Quantum free energy of an ion in a soft cubic cage at T = 1/2

With ħ and Boltzmann's constant 1, H = (p_x² + p_y² + p_z²)/2 + V on the whole of space, and V = −x² − y² − z² + (1/4)(x² + y² + z²)² + x⁴ + y⁴ + z⁴. Bound F = −T ln Z, where Z = tr e^(−H/T).

Bounds are rounded outwards (lower ones down, upper ones up), and the gaps between them come from the printed numbers, unless stated otherwise.

Expanded, V = (5/4)x⁴ + (1/2)x²y² + (1/2)x²z² + (5/4)y⁴ + (1/2)y²z² + (5/4)z⁴ − x² − y² − z².

Take a Gaussian state centred at 0 with covariances [3/10, 0, 0; 0, 3/10, 0; 0, 0, 3/10] in position and [9/10, 0, 0; 0, 9/10, 0; 0, 0, 9/10] in momentum. By Wick, ⟨x⁴⟩ = 27/100, ⟨x²y²⟩ = 9/100, ⟨x²z²⟩ = 9/100, ⟨y⁴⟩ = 27/100, ⟨y²z²⟩ = 9/100, ⟨z⁴⟩ = 27/100, ⟨x²⟩ = 3/10, ⟨y²⟩ = 3/10 and ⟨z²⟩ = 3/10, so ⟨H⟩ = 27/20 + 27/80 + 9/200 + 9/200 + 27/80 + 9/200 + 27/80 − 3/10 − 3/10 − 3/10 = 639/400. The covariances' product has eigenvalues (n + ½)² = 27/100, 27/100, 27/100, and those Bose occupations give the entropy S = Σ[(n + 1)ln(n + 1) − n ln n] ≈ 0.29077. Any state has ⟨H⟩ − TS ≥ F (Gibbs–Bogoliubov), so F ≤ 1.4522.

Oscillator states |n,m,l⟩ of frequencies 7/4, 7/4 and 7/4 have ⟨H⟩ = (30/49)n² + (8/49)nm + (8/49)nl + (30/49)m² + (8/49)ml + (30/49)l² + (423/392)n + (423/392)m + (423/392)l + 1173/784, whose lowest values are 1.496, 3.188, 3.188, 3.188, 5.042, 5.042, 5.042. By Peierls's inequality their Boltzmann factors sum to at most Z, so all those with n, m, l ≤ 9 together give F ≤ 1.4464.

From below, V = (3/4)x² + (3/4)y² + (3/4)z² − 21/16 + P with P = (1/4)(x² + y² + z² − 3/2)² + (x² − 1/2)² + (y² − 1/2)² + (z² − 1/2)² ≥ 0. Dropping P lowers every level, and leaves a harmonic well with floor −21/16 and ω² = 3/2, 3/2, 3/2. The floor plus Σ T ln(2 sinh(ω/2T)), about −1.3125 + 0.5672 + 0.5672 + 0.5672, gives F ≥ 0.3891.

Another split, picked for its gap in a larger basis, is V = (17/4)x² + (17/4)y² + (17/4)z² − 189/16 + P with P = (1/4)(x² + y² + z² − 9/2)² + (x² − 3/2)² + (y² − 3/2)² + (z² − 3/2)². Now keep P, and let Π project on the harmonic well's states of few quanta. The levels of ΠHΠ bound F from above. Replacing P by the smaller PΠ(ΠPΠ)⁻¹ΠP (Bazley–Fox) bounds it from below, and changes only finitely many harmonic levels, so the rest sum exactly. Gaps are relative to the estimated mean energy above V's minimum, Δ ≈ 2.04.
quanta | states | F ≥ | F ≤ | gap/Δ | time
1 | 4 | −2.591 | 1.992 | 225% | <0.01 s
2 | 10 | −0.168 | 1.441 | 79% | <0.01 s
3 | 20 | 1.218 | 1.398 | 8.8% | 0.01 s
4 | 35 | 1.343 | 1.362 | 0.93% | 0.02 s
6 | 84 | 1.3515 | 1.3536 | 0.10% | 0.05 s
8 | 165 | 1.35224 | 1.35244 | 0.0098% | 0.2 s
11 | 364 | 1.352301 | 1.352313 | 0.00059% | 0.9 s
14 | 680 | 1.3523050 | 1.3523056 | 2.9×10⁻⁵% | 3 s
With 20 states the first levels lie in [1.33, 1.46], [2.94, 3.04], [2.94, 3.04], [2.94, 3.04], [3.14, 5.34], [3.14, 5.34], [3.14, 5.34]. With the first split, 84 states would leave an unrounded gap of 2.1% of Δ. That split's harmonic bound beats the first row's lower bound.

These are the bounds on F over a range of temperatures, with each simple method's parameters chosen anew.
T | harmonic: F ≥ | 680 states | Gaussian: F ≤ | Peierls: F ≤
1 | −0.438 | [0.804, 0.805] | 0.982 | 0.946
1/2 | 0.389 | [1.352, 1.353] | 1.453 | 1.447
1/4 | 0.536 | [1.414, 1.415] | 1.497 | 1.497
1/8 | 0.545 | [1.415, 1.416] | 1.497 | 1.497